Weighted cluster bounds for the Hubbard model with exchange on the anisotropic triangular lattice at n = 1

Spin-½ electrons move on an infinite two-dimensional lattice. The bond vectors, in the lattice basis, are of two types:
  α (sides): (1,0), (0,1), with t = 1, J = 2
  β (one diagonal): (1,1), with t = 0.5, J = 0.5
Each site has six bonds.

  H = Σ_bonds [−t T_ij + J S_i·S_j] + Σ_sites U d_i,

with T_ij = Σ_σ (c†_iσ c_jσ + h.c.), n_i = n_i↑ + n_i↓, d_i = n_i↑ n_i↓ and S_i the spin at i. Here U = 2. There is n = 1 electron per site, and e is the ground-state energy per site. How well do clusters of 2 to 8 sites bound e from below?

Bounds are rounded outwards (lower ones down, upper ones up), and levels are rounded down unless marked “about”. Unless stated otherwise, gaps and percentages come from the printed numbers.

Single bonds. Sharing each site's terms equally among its bonds writes H as a sum of two-site operators h.
  α, 2 per cell: h = −T_12 + 2 S_1·S_2 + (1/3)(d_1 + d_2). Its covalent and even ionic singlets form [[−1.5, −2], [−2, 1/3]]. With N = 0 to 4 electrons the lowest levels are 0, −1, −7/12 − (1/12)√697 ≥ −2.7834, −2/3 and 2/3.
  β, 1 per cell: h = −0.5 T_12 + 0.5 S_1·S_2 + (1/3)(d_1 + d_2). Its covalent and even ionic singlets form [[−0.375, −1], [−1, 1/3]]. The levels are 0, −0.5, −1/48 − (1/48)√2593 ≥ −1.0817, −1/6 and 2/3.
The minima add, so e ≥ 2 × (−2.7834) − 1.0817 = −6.6485.

Upper bounds come from trial states. Uncorrelated sites, filled at random so as to minimize just the on-site terms, have energy 0. A Hartree–Fock state in a doubled cell (local spins up to 0.37, hardly any net spin) gives e ≤ −1.6423. Separate strips holding 5/6 of the bonds, in matrix-product states of bond dimension 120, give e ≤ −1.7600. A gap is the distance from a lower bound to −1.7600, relative to the energy 1.7600 gained over the uncorrelated sites.

Anderson's clusters. Averaging a ground state over the lattice's symmetries keeps its energy and gives equivalent terms equal means. So if a cluster operator h has the same total coefficient, for each type of term, as one cell of H − μ Σ n_i, then e − μ = ⟨h⟩, which is at least the lowest level λ of h over all sectors of particle number and Sᶻ. Each bound has its own best μ, and a cluster's means refer to a mixture of the lowest states of h with the right density. The table gives the lower bound on e when each total is shared equally, and when the shares are optimized. Sites are named by position, so 10 is the site at (1,0).
row | sites | shape | bonds | largest sector | equal weights | optimized | gap | seconds
(a) | 00 01 11 | triangle | 2α 1β | 9 | −3.5195 | −3.4183 | 94% | 0.1
(b) | 00 01 10 11 | two triangles | 4α 1β | 36 | −3.0779 | −3.0501 | 73% | <0.1
(c) | 00 01 02 11 12 | three triangles | 5α 2β | 100 | −2.8159 | −2.6185 | 49% | 0.3
(d) | 00 01 02 10 11 12 | four triangles | 7α 2β | 400 | −2.7681 | −2.5579 | 45% | 0.6
(e) | 00 01 10 11 12 21 | four triangles | 6α 3β | 400 | −2.6643 | −2.3200 | 32% | 1
(f) | 00 01 10 11 12 21 22 | six triangles | 8α 4β | 1225 | −2.6372 | −2.2547 | 28% | 1
(g) | 00 01 02 10 11 12 21 22 | seven triangles | 10α 4β | 4900 | −2.6057 | −2.2305 | 27% | 13
Optimized, (d) with 6 sites beats every equal-weight row.

Number the sites as listed, from 1. Row (a) has bonds α 12 23, β 13. Its optimized weights, at μ = 3, round to
  h = −2(T_12 + T_23)/2 − 0.5 T_13 + 4(S_1·S_2 + S_2·S_3)/2 + 0.5 S_1·S_3 − 0.34(d_1 + d_3)/2 + 2.34 d_2 − 0.83(n_1 + n_3)/2 − 2.17 n_2.
With 0, 1, 2, … electrons the lowest levels are about 0.00, −3.09, −6.418, −6.418, −6.418, −5.09, −4.00. The proved minimum gives e ≥ −6.4184 + 3 = −3.4184. A separate certificate, not shown, has less rounded coefficients, and its own minimum over all particle numbers gives −3.4183.

Row (d) has bonds α 12 14 23 25 36 45 56, β 15 26. Its optimized weights, at μ = 1.7, round to
  h = −0.6(T_12 + T_56)/2 − 0.25(T_14 + T_36)/2 − 0.6(T_23 + T_45)/2 − 0.55 T_25 − 0.5(T_15 + T_26)/2 + 1.33(S_1·S_2 + S_5·S_6)/2 + 0.06(S_1·S_4 + S_3·S_6)/2 + 1.25(S_2·S_3 + S_4·S_5)/2 + 1.36 S_2·S_5 + 0.5(S_1·S_5 + S_2·S_6)/2 + 0.48(d_1 + d_6)/2 + 1.37(d_2 + d_5)/2 + 0.15(d_3 + d_4)/2 − 0.14(n_1 + n_6)/2 − 1.08(n_2 + n_5)/2 − 0.48(n_3 + n_4)/2.
The levels are about 0.00, −1.42, −3.20, −3.60, −4.06, −4.16, −4.258, −4.247, −4.241, −3.78, −3.44, −2.20, −1.40. The proved minimum gives e ≥ −4.2579 + 1.7 = −2.5579.

Row (e) has bonds α 12 13 24 34 45 46, β 14 25 36. Its optimized weights, at μ = 1.23, round to
  h = −0.19(T_12 + T_13)/2 − 0.96(T_24 + T_34)/2 − 0.85(T_45 + T_46)/2 − 0.37 T_14 − 0.13(T_25 + T_36)/2 + 0.01(S_1·S_2 + S_1·S_3)/2 + 2.03(S_2·S_4 + S_3·S_4)/2 + 1.96(S_4·S_5 + S_4·S_6)/2 + 0.22 S_1·S_4 + 0.28(S_2·S_5 + S_3·S_6)/2 + 0.27 d_1 + 0.15(d_2 + d_3)/2 + 1.6 d_4 − 0.02(d_5 + d_6)/2 − 0.12 n_1 − 0.22(n_2 + n_3)/2 − 0.93 n_4 + 0.04(n_5 + n_6)/2.
The levels are about 0.00, −1.61, −3.16, −3.37, −3.49, −3.544, −3.551, −3.546, −3.43, −3.30, −3.06, −1.79, −0.46. The proved minimum gives e ≥ −3.5507 + 1.23 = −2.3207. A separate certificate with less rounded coefficients gives −2.3200.

Row (f) has bonds α 12 13 24 34 45 46 57 67, β 14 25 36 47. In its certificate, at μ = 1.21, h is the sum over rows of the coefficient times the average of the operators.
operators | equal share | mean at equal shares (uncertified) | optimized coefficient, rounded
T_ij on α bonds, total −2:
  T_12, T_13, T_57, T_67 | 1/2 | 0.96 | −0.33
  T_24, T_34, T_45, T_46 | 1/2 | 0.62 | −1.67
T_ij on β bonds, total −0.5:
  T_14, T_47 | 1/2 | 0.03 | −0.39
  T_25, T_36 | 1/2 | 0.06 | −0.11
d_i, total 2:
  d_1, d_7 | 2/7 | 0.12 | 0.43
  d_2, d_3, d_5, d_6 | 4/7 | 0.07 | −0.06
  d_4 | 1/7 | 0.10 | 1.63
S_i·S_j on α bonds, total 4:
  S_1·S_2, S_1·S_3, S_5·S_7, S_6·S_7 | 1/2 | −0.38 | −0.05
  S_2·S_4, S_3·S_4, S_4·S_5, S_4·S_6 | 1/2 | −0.26 | 4.05
S_i·S_j on β bonds, total 0.5:
  S_1·S_4, S_4·S_7 | 1/2 | 0.12 | 0.08
  S_2·S_5, S_3·S_6 | 1/2 | 0.10 | 0.42
n_i, total −1.21:
  n_1, n_7 | 2/7 | 1.03 | −0.21
  n_2, n_3, n_5, n_6 | 4/7 | 0.98 | −0.09
  n_4 | 1/7 | 1.01 | −0.91
The levels are about 0.00, −1.49, −2.92, −3.10, −3.28, −3.40, −3.466, −3.465, −3.465, −3.37, −3.28, −3.10, −2.89, −1.69, −0.42. The proved minimum gives e ≥ −3.4663 + 1.21 = −2.2563. A separate certificate with less rounded coefficients gives −2.2547. Equal weights let ⟨T_12⟩ exceed ⟨T_24⟩ by 0.34, and the optimum brings both to about 0.77.

Reweighting (f) gains 0.3825, or 44% of its gap at equal weights. By the unrounded bounds of separate runs, reweighting only S_i·S_j gives 37% of that gain, only T_ij gives 11%, only d_i gives 3% and only n_i gives 1%. Reweighting all but S_i·S_j gives 46%, all but T_ij gives 65%, all but d_i gives 93% and all but n_i gives 94%.

The gap 0.4947 of (f) splits among the terms of H by the difference of their uncertified means:
term | coefficient per site | mean in the bound | in the best trial state | part of the gap
T_ij on α bonds | −2 | 0.7650 | 0.4997 | 0.531
T_ij on β bonds | −0.5 | 0.1823 | 0.0205 | 0.081
d_i | 2 | 0.1177 | 0.0733 | −0.089
S_i·S_j on α bonds | 4 | −0.2303 | −0.2370 | −0.027
S_i·S_j on β bonds | 0.5 | 0.1048 | 0.1023 | −0.001

Result: −2.2305 ≤ e ≤ −1.7600, a gap of 27%. The lower bound comes from row (g), by a separate certificate that is not shown. The best mean-field energy found, −1.6423, is too high by 0.1177 to 0.5882.